⁸⁴Mo in the p1/2–g9/2 shell model with pairing and quadrupole forces

⁸⁴Mo is modelled as four protons and four neutrons outside an inert ⁷⁶Sr core, in the finite basis of the orbits 1p1/2 and 0g9/2 at ε = 0 and 0.9 MeV. They interact only through isovector pairing of time-reversed states, with G = 0.25 MeV (so that a J = 0 pair in one orbit gains (j + ½)G), and the force −0.05 MeV·(r₁r₂/b²)² P₂(cos θ₁₂) between distinct nucleons, for oscillator orbitals of length b. Bound the ground-state energy E, the lowest of 15,025 levels.

After allowing for any numerical error, bounds are rounded outwards (lower ones down, upper ones up). Gaps come from the printed numbers.

Diagonal elements of the interaction V, in MeV:
p1/2–p1/2, J = 0, 1: −0.25, 0
p1/2–g9/2, J = 4, 5: 0, 0 (T = 0) and 0, 0 (T = 1)
g9/2–g9/2, J = 0…9: −1.62, −0.32, −0.24, −0.13, −0.01, 0.11, 0.18, 0.18, 0.07, −0.20
Between J = 0 pairs in p1/2, g9/2, V ≈ [−0.25, −0.56; −0.56, −1.62].

Average over all determinants of protons (p1/2)² (g9/2)², neutrons (p1/2)² (g9/2)². Pair counts times means of the unrounded V, isospin 0 then 1, are 3·0 + 3·(−0.250) for p1/2–p1/2 and 2.2·(−0.033) + 3.8·0.013 for g9/2–g9/2, with a mean of 0 for the other 16 pairs. With Σε = 3.6, this centroid gives E ≤ 2.83.

H is the sum over 28 pairs of V + (ε₁ + ε₂)/7, whose lowest eigenvalues, with their (J, T), are at least −1.593 (0⁺, 1), −0.066 (1⁺, 0), −0.018 (0⁺, 1) and −0.001 (1⁺, 0). So E ≥ 28·(−1.593) ≥ −44.61. By Yang's bound one pair state holds at most 8·18/(2·24) = 3 pairs, so filling the multiplets gives E ≥ 9·(−1.593) + 9·(−0.066) + 9·(−0.018) + 1·(−0.001) ≥ −15.10.

Minimizing ⟨H⟩ over two-body density matrices that obey necessary conditions gives a lower bound. Coupled to good angular momentum, the matrix has 18 entries. D, Q and G require ⟨O†O⟩ ≥ 0 for O = aa, a†a† and a†a, and T1 and T2 require ⟨O†O + OO†⟩ ≥ 0 for a†a†a† and a†a†a, in blocks labelled by the rank, parity and isospin of O. Where a row's optimum clearly violates a block not yet imposed, one is named.
conditions | blocks, largest size | E ≥ | gap | violated eigenvalue | time
D | 14, 2 | −44.59 | 975% | G(1⁺, 0): −2.0 | 10 ms
DQ | 28, 2 | −44.59 | 975% | G(1⁺, 0): −2.0 | 20 ms
DG | 38, 2 | −2.54 | 22% | T2(1/2⁻, 3/2): −0.12 | 30 ms
DQG | 52, 2 | −2.54 | 22% | T2(1/2⁻, 3/2): −0.12 | 40 ms
+T1 | 93, 5 | −2.54 | 22% | T2(1/2⁻, 3/2): −0.12 | 0.1 s
+T2 | 140, 16 | −1.75 | 3.9% | – | 0.2 s
From above, Hartree–Fock (0.1 s) gives 0.91 and diagonalization in the better parity sector (7,525 states, 0.2 s) gives −1.58. So −1.75 ≤ E ≤ −1.58 MeV, with the lower bound from the +T2 row, whose own certificate isn't printed. Gaps to that upper bound are shares of 4.41 MeV, the trial state's gain below the centroid.

In the trial state, the DQG certificate's squares make up its gap of 0.96 MeV (G 60%, D 40%). Of its 24 G blocks, these matter most. Listed, from unrounded values, are the lowest eigenvalue at the DQ optimum, the MeV lost if the block is dropped, its squares' value in the trial state, and the main transitions in its leading square.
block | eigenvalue | loss | value | transitions
(0⁺, 1) | 0.99 | 2.9 | 0.03 | 91% g9/2→g9/2, 9% p1/2→p1/2
(1⁺, 0) | −2.05 | 1.1 | 0 | 100% g9/2→g9/2
(4⁻, 0) | −1.90 | 0.68 | 0.05 | 80% g9/2→p1/2, 20% p1/2→g9/2
(5⁻, 0) | −1.90 | 0.68 | 0.06 | 80% g9/2→p1/2, 20% p1/2→g9/2
(3⁺, 0) | −2.05 | 0.60 | 0.02 | 100% g9/2→g9/2
(7⁺, 0) | −2.05 | 0.45 | 0.07 | 100% g9/2→g9/2
(9⁺, 0) | −2.05 | 0.24 | 0.02 | 100% g9/2→g9/2
(5⁺, 0) | −2.05 | 0.20 | 0.02 | 100% g9/2→g9/2

The orbits' occupations (uncertified), and the number of pairs in the fullest J = 0 isotriplet, with I the total spin:
optimum | p1/2 | g9/2 | pairs | ⟨I²⟩
DQ | 1.18 | 6.82 | 28.00 | −1017.7
DQG | 2.65 | 5.35 | 3.57 | 0.0
+T1 | 2.65 | 5.35 | 3.57 | 0.0
+T2 | 3.28 | 4.72 | 3.36 | 0.9
Hartree–Fock | 4.00 | 4.00 | 3.00 | 18.0
diagonalization | 3.36 | 4.64 | 3.36 | 0

Neighbouring nuclei, with the same H, have these two lower bounds and upper bound:
nucleus | DQG | +T2, proton number fixed exactly | E ≤
⁸²Mo | −2.02 | −1.44 | −1.36
⁸³Mo | −2.36 | −1.69 | −0.89
⁸⁴Mo | −2.54 | −1.72 | −1.58
⁸⁵Mo | −2.41 | −1.28 | −0.14
⁸⁶Mo | −2.15 | −0.59 | −0.48
For ⁸⁴Mo itself, fixing the proton number sharpens the result to E ≥ −1.72 MeV. Removing a neutron from ⁸⁴Mo changes E by −0.11 to 0.83 MeV. E(⁸³Mo) + E(⁸⁵Mo) − 2E(⁸⁴Mo) is between 0.19 and 2.41, so ⁸⁴Mo lies below its neighbours' mean.